The one-dimensional soft-Coulomb model of [H–He–H–H]⁺

Four electrons on a continuous line repel by w(r) = 1/√(r² + 1), in atomic units. Fixed nuclei of charges 1, 2, 1 and 1 at x = −5, −1, 3 and 5 attract each with v(x) = −1/√((x + 5)² + 1) − 2/√((x + 1)² + 1) − 1/√((x − 3)² + 1) − 1/√((x − 5)² + 1). E is the lowest singlet, and E′ the second singlet. Nuclear repulsion is not included.

Bounds, including those on v and orbital energies, are rounded outwards (lower ones down, upper ones up). Gaps come from the printed numbers.

Cutting the line at ±14 with Neumann conditions can only lower E, and v ≥ −0.387 outside. With one, two, three or four electrons out there, their repulsion dropped and the rest bounded as below, the energy is at least −4.974 − 0.387 = −5.361, −3.747 − 2 × 0.387 = −4.521, −2.160 − 3 × 0.387 = −3.321 or −4 × 0.387 = −1.548. So a lower bound for |x| < 14 holds on the whole line, up to −5.361.

At the nuclei, v(−5) = −1 − 2/√17 − 1/√65 − 1/√101 = −1.709, v(−1) = −1/√17 − 2 − 1/√17 − 1/√37 = −2.649, v(3) = −1/√65 − 2/√17 − 1 − 1/√5 = −2.056 and v(5) = −1/√101 − 2/√37 − 1/√5 − 1 = −1.876. Inside the cuts, orbitals 1 to 6 have energies of at least −2.160, −1.815, −1.554, −1.411, −1.222, −0.963. Dropping w gives E ≥ −2 × 2.160 − 2 × 1.815 = −7.950.

A preliminary trial state gives E ≤ −5.73. Bazley's inequality w ≥ P[P(w + c)⁻¹P]⁻¹P − c holds for any projection P and shift c > 0. If P keeps the orbital products with energy under the cutoff −5.73 + 6c, all others stay at or above −5.73, and a finite matrix gives the bound. Projected singly, the pairs in the orbitals (1,1,2,2), even or odd under exchange, would trade means for harmonic means:
pair | number | ⟨w⟩ | 1/⟨1/(w + 0.02)⟩ − 0.02
(1,1) even | 1 | 0.736 | 0.657
(1,2) odd | 3 | 0.278 − 0.018 ≈ 0.260 | 0.231
(1,2) even | 1 | 0.278 + 0.018 ≈ 0.296 | 0.242
(2,2) even | 1 | 0.635 | 0.504
First order is about −7.950 + 0.736 + 3 × 0.260 + 0.296 + 0.635 ≈ −5.503. The cutoff −5.61 keeps 182 singlets and gives −5.753. The best trial state's main configurations in the first eight orbitals have these uncertified weights.
orbitals | energy | in that matrix's lowest state | in the best trial state
(1,1,2,2) | −2 × 2.160 − 2 × 1.815 = −7.950 | 0.3639 | 0.3623
(1,1,2,4) | −2 × 2.160 − 1.815 − 1.411 = −7.546 | 0.3106 | 0.2982
(1,2,2,3) | −2.160 − 2 × 1.815 − 1.554 = −7.344 | 0.0762 | 0.0823
(1,2,2,4) | −2.160 − 2 × 1.815 − 1.411 = −7.201 | 0.0453 | 0.0522
(1,1,2,6) | −2 × 2.160 − 1.815 − 0.963 = −7.098 | 0.0392 | 0.0383
(1,1,2,3) | −2 × 2.160 − 1.815 − 1.554 = −7.689 | 0.0379 | 0.0350
(1,1,3,3) | −2 × 2.160 − 2 × 1.554 = −7.428 | 0.0306 | 0.0293
all others | – | 0.0963 | 0.1024

Rayleigh–Ritz with walls at ±14 gives upper bounds, and gaps are relative to w's effect, 2.21.
c | cutoff | Neumann states | lower | upper | gap | time
0.02 | −5.61 | 182 | −5.753 | −5.737 | 0.72% | 0.13 s
0.15 | −4.83 | 543 | −5.7457 | −5.7403 | 0.24% | 0.33 s
0.3 | −3.93 | 1459 | −5.7433 | −5.7410 | 0.10% | 1.6 s
So −5.7433 ≤ E ≤ −5.7410. Removing electrons in turn (the least spin is lowest, by Lieb–Mattis) leaves [H–He–H–H]²⁺ in [−4.9730, −4.9712], costing 0.7680 to 0.7721, then [H–He–H–H]³⁺ in [−3.74687, −3.74686], costing 1.22433 to 1.22614, then [H–He–H–H]⁴⁺ in [−2.15995, −2.15994], costing 1.58691 to 1.58693.

The same method encloses the other state.
state | bound without w (inside the cuts) | main orbitals and weight | lower | upper | minus E
second singlet | −7.689 | (1,1,2,3), 30% | −5.6929 | −5.6900 | [0.0481, 0.0533]

Moving the four nuclei gives:
spacings | nuclear repulsion | that plus E | E′ − E
3, 3, 1 | 2.7629 | [−3.8056, −3.8009] | [0.1963, 0.2063]
3.5, 3.5, 1.5 | 2.3041 | [−3.8096, −3.8054] | [0.1025, 0.1135]
4, 4, 2 | 1.96969 | [−3.7737, −3.7713] | [0.0481, 0.0533]
4.5, 4.5, 2.5 | 1.7190 | [−3.7451, −3.7386] | [0.0393, 0.0516]
5.5, 5.5, 3.5 | 1.3705 | [−3.698, −3.686] | [0.0559, 0.0771]